Hydrogen in a lens-shaped cavity

Hard paraboloids keep an electron to r + z < 1 and r − z < 3, with H = −½∇² − 1/r, in atomic units. Enclose E, the lowest level with L_z = 0, in the 3D continuum.

Bounds are rounded outwards (lower ones down, upper ones up), as are the least and greatest ratios before they are added. Gaps come from the printed numbers.

The cavity runs from z = −1.5 to 0.5, so the free atom gives E ≥ −0.5. The ball of radius 0.5 about the nucleus fits inside, so a local-energy bound in it gives E ≤ 14.75. The ball of radius 2 contains the cavity, so a local-energy bound in it gives E ≥ −0.1251.

With ξ = r + z, η = r − z and ψ = f(ξ)g(η), r(H − ε)ψ/ψ = α(ξ) + β(η) − 1, where
  αf = −ξf″ − f′ − ½εξf,
  βg = −ηg″ − g′ − ½εηg.
For positive f and g that vanish at the wall, min α + min β ≥ 1 proves E ≥ ε, and max α + max β ≤ 1 proves E ≤ ε, since (H − ε)ψ/ψ then has one sign (Barta). Put ξ = t in f and η = 3t in g, with derivatives in t from now on. When a quotient's numerator and denominator are expanded in t^j(1 − t)^(n − j), it is a weighted mean of the ratios of their coefficients.

At ε = 1.8:
  αf = −t f″ − f′ − 0.9t f, and a finite α needs f″(1) = −f′(1),
  f = (1 − t)(176 − 43t − 15t² + 4t³) = 176 − 219t + 28t² + 19t³ − 4t⁴,
  α = (219 − 51.4t − 25.3t² + 13.5t³ − 3.6t⁴)/(176 − 43t − 15t² + 4t³),
  with ratios 219/176 ≈ 1.24432, 824.6/661 ≈ 1.24750, 1134.5/912 ≈ 1.24397, 684.7/549 ≈ 1.24718, 152.2/122 ≈ 1.24754.
  3βg = −t g″ − g′ − 8.1t g, and a finite β needs g″(1) = −g′(1),
  g = (1 − t)(6 + 10t − t² − 6t³ + t⁵) = 6 + 4t − 11t² − 5t³ + 6t⁴ + t⁵ − t⁶,
  β = (−4 − 8.6t + 4t² − 2.9t³ + 12.6t⁴ − 8.1t⁶)/[3(6 + 10t − t² − 6t³ + t⁵)],
  with ratios −4/18 ≈ −0.22222, −32.6/138 ≈ −0.23623, −99/417 ≈ −0.23741, −152.9/630 ≈ −0.24270, −118.1/498 ≈ −0.23715, −34.5/195 ≈ −0.17692, −7/30 ≈ −0.23333.
Since 1.2439 − 0.2427 > 1, E ≥ 1.8.

At ε = 1.9:
  αf = −t f″ − f′ − 0.95t f,
  f = (1 − t)(43 − 10t − 4t² + t³) = 43 − 53t + 6t² + 5t³ − t⁴,
  α = (53 − 11.85t − 6.5t² + 3.8t³ − 0.95t⁴)/(43 − 10t − 4t² + t³),
  with ratios 53/43 ≈ 1.2326, 200.15/162 ≈ 1.2355, 275.95/224 ≈ 1.2319, 167.25/135 ≈ 1.2389, 37.5/30 ≈ 1.2500.
  3βg = −t g″ − g′ − 8.55t g,
  g = (1 − t)(8 + 15t − 2t² − 9t³ + t⁴ + t⁵) = 8 + 7t − 17t² − 7t³ + 10t⁴ − t⁶,
  β = (−7 − 7.4t − 4.25t² − 18.9t³ + 40.95t⁴ − 8.55t⁵ − 8.55t⁶)/[3(8 + 15t − 2t² − 9t³ + t⁴ + t⁵)],
  with ratios −7/24 ≈ −0.2917, −49.4/189 ≈ −0.2614, −146.25/579 ≈ −0.2526, −249.9/879 ≈ −0.2843, −220.25/696 ≈ −0.3165, −79.35/273 ≈ −0.2907, −13.7/42 ≈ −0.3262.
Since 1.250 − 0.252 < 1, E ≤ 1.9.

Polynomials fitted to flatten α and β do better, and are checked exactly. Numerical solutions guide the fits and each ε. The ranges are taken at ε ≈ E, and gaps are relative to the rise 2.32 above the free level. Degree 2 gave no enclosure.
degree | range of α | range of β | lower | upper | relative gap | seconds
3 | 0.10 | 0.25 | 1.41 | 2.16 | 0.32 | 0.2
4 | 9.3e-4 | 0.20 | 1.63 | 2.02 | 0.17 | 0.1
6 | 1.8e-6 | 0.0036 | 1.8209 | 1.8272 | 0.0027 | 0.1
8 | 4.6e-9 | 3.7e-5 | 1.824030 | 1.824094 | 2.8e-5 | 0.2
11 | 3.2e-13 | 1.1e-8 | 1.824061895 | 1.824061916 | 9.1e-9 | 0.1
α and β approach the separation constants 1.243 and −0.243 (uncertified).

Varying the limit on r + z:
limit on r + z | lower | upper
0.7 | 2.95790 | 2.95791
0.9 | 2.13235 | 2.13236
1 | 1.82406 | 1.82407
1.4 | 0.99086 | 0.99087